Two qubits with XY exchange, and one mode with transverse coupling

With Pauli matrices X, Y, Z and an untruncated oscillator a, in units of a's quantum,
H = 0.25Z₁ + 0.5Z₂ + X₁X₂ + Y₁Y₂ + a†a + 0.5X₁(a + a†).
Bound the ground energy E from below, by sums of squares and by constraints on the ground state's moments.

Bounds are rounded outwards (lower ones down, upper ones up). Gaps and percentages come from the printed numbers, unless stated otherwise.

H is real and commutes with Z₁Z₂(−1)^(a†a). A Ritz state with up to 6 quanta gives E ≤ −2.11247401, which is S ≈ 0.0969 below the uncoupled level at −2.0156. Dropping the square A†A with A = 0.5X₁ + a leaves −0.25 + 0.25Z₁ + 0.5Z₂ + X₁X₂ + Y₁Y₂, so E ≥ −2.2656, a gap of 1.6 S.

Any other squares A†A may be dropped too, if what remains acts on the qubits alone. Letting A combine a, a† and qubit operators of the same symmetry gives −2.1172, closing 97% of that gap. Further terms in A, the best pair first, with the runners-up in brackets:
Z₁Z₂a and Z₁Z₂a†: −2.11273, 99.8% closed (in their place, the pair with Y₁Y₂a would reach about −2.11294 and that with Z₁a −2.11439).

Pruned and rounded, such a certificate is H = R + Σ Qᵢⱼvᵢ†vⱼ, with Q positive semidefinite and given by its lower triangle:
v = (X₁, Z₁X₂, iZ₁Y₂, a, a†),
Q = [0.526; −0.046, 0.009; 0.45, −0.051, 0.42; 0.351, 0.02, 0.149, 0.943; 0.149, −0.02, 0.149, 0, 0.057].
Expanding reproduces H's terms with oscillators, here up to adjoints:
X₁a: 0.351 + 0.149 = 0.5
a†a: 0.943 + 0.057 = 1
Z₁X₂a: 0.02 − 0.02 = 0
iZ₁Y₂a: −0.149 + 0.149 = 0
What remains is R = −1.012 + 0.25Z₁ + 0.398Z₂ + X₁X₂ + 0.1Y₁Y₂, whose lowest eigenvalue gives E ≥ −2.122. This short version closes 94% of the first gap.

Allowing every A that is linear in the oscillator is the same as minimizing ⟨H⟩ over moments of degree 2 with all ⟨A†A⟩ ≥ 0, and gives −2.112556. An eigenstate also has ⟨[H, O]⟩ = 0, which that optimum violates. Of the most violated cases, these four gain most, with shares from unrounded bounds:
[H, Z₂a²] = −X₁Z₂a − 2Z₂a² − 2i(X₁Y₂a² − Y₁X₂a²) has the mean −0.044. Imposed alone, it closes 70% of what is left.
[H, iX₁Y₂a²] = −iY₂a + 2(Z₁a² − Z₂a²) + X₁X₂a² − 2iX₁Y₂a² − 0.5Y₁Y₂a² has the mean −0.039. Imposed alone, it closes 65% of what is left.
[H, iX₁Y₂a†a] = 0.5i(Y₂a − Y₂a†) + 2(Z₁a†a − Z₂a†a) + X₁X₂a†a − 0.5Y₁Y₂a†a has the mean −0.0089. Imposed alone, it closes 63% of what is left.
[H, Z₁X₂a] = −0.5iY₁X₂ − 2iY₁a − Z₁X₂a + iZ₁Y₂a − i(Y₁X₂a² + Y₁X₂a†a) has the mean 0.0089. Imposed alone, it closes 28% of what is left.
A ground state has ⟨O†[H, O]⟩ ≥ 0 as well, since O cannot lower its energy. One case limits the fourth moment:
O = a²: ⟨X₁a†²a + 2a†²a²⟩ ≤ 0.

In the table O runs over the products whose commutator fits the degree, and ⟨Oᵢ†[H, Oⱼ]⟩ is a positive matrix. A row keeps the bound from a subset of its constraints if that came out higher.
constraints | moments | lower bound | gap/S | time
degree 2: squares | 27 | −2.112556 | 8.5e-4 | 10 ms
and [H, O] | 27 | −2.11247402* | 1.0e-7 | 20 ms
and O†[H, O] | 27 | −2.11247402* | 1.0e-7 | 40 ms
degree 4: squares alone | 65 | −2.112556 | 8.5e-4 | 40 ms
and O†[H, O] for O = a² | 65 | −2.11247416 | 1.5e-6 | 30 ms
and [H, O] | 65 | −2.11247402* | 1.0e-7 | 40 ms
and O†[H, O] | 65 | −2.11247402 | 1.0e-7 | 80 ms
*Proved, but the solver was too inaccurate to tell whether these constraints give more.
Squares of degree 4 alone gain nothing, as their quartic terms cannot cancel. The solver's residuals are bounded with the ground state's ‖aᵏψ‖ ≤ 0.5ᵏ, which follows from taking those powers for O. Maximizing ⟨H⟩ under the last row's constraints gives E ≤ −2.1124740 with no trial state.

With ⟨H⟩ held below the Ritz bound, the sixth row encloses these moments of the equal mixture of ground states:
moment | first row's optimum (uncertified) | proved
⟨Z₁⟩ | 0.110 | [0.1092, 0.1093]
⟨Z₂⟩ | −0.152 | [−0.1526, −0.1525]
⟨X₁X₂⟩ | −0.985 | [−0.9843, −0.9842]
⟨Y₁Y₂⟩ | −0.921 | [−0.9213, −0.9211]
⟨X₁a⟩ | −0.207 | [−0.2064, −0.2063]
⟨a²⟩ | 0.104 | [0.1031, 0.1032]
⟨a†a⟩ | 0.049 | [0.0483, 0.0484]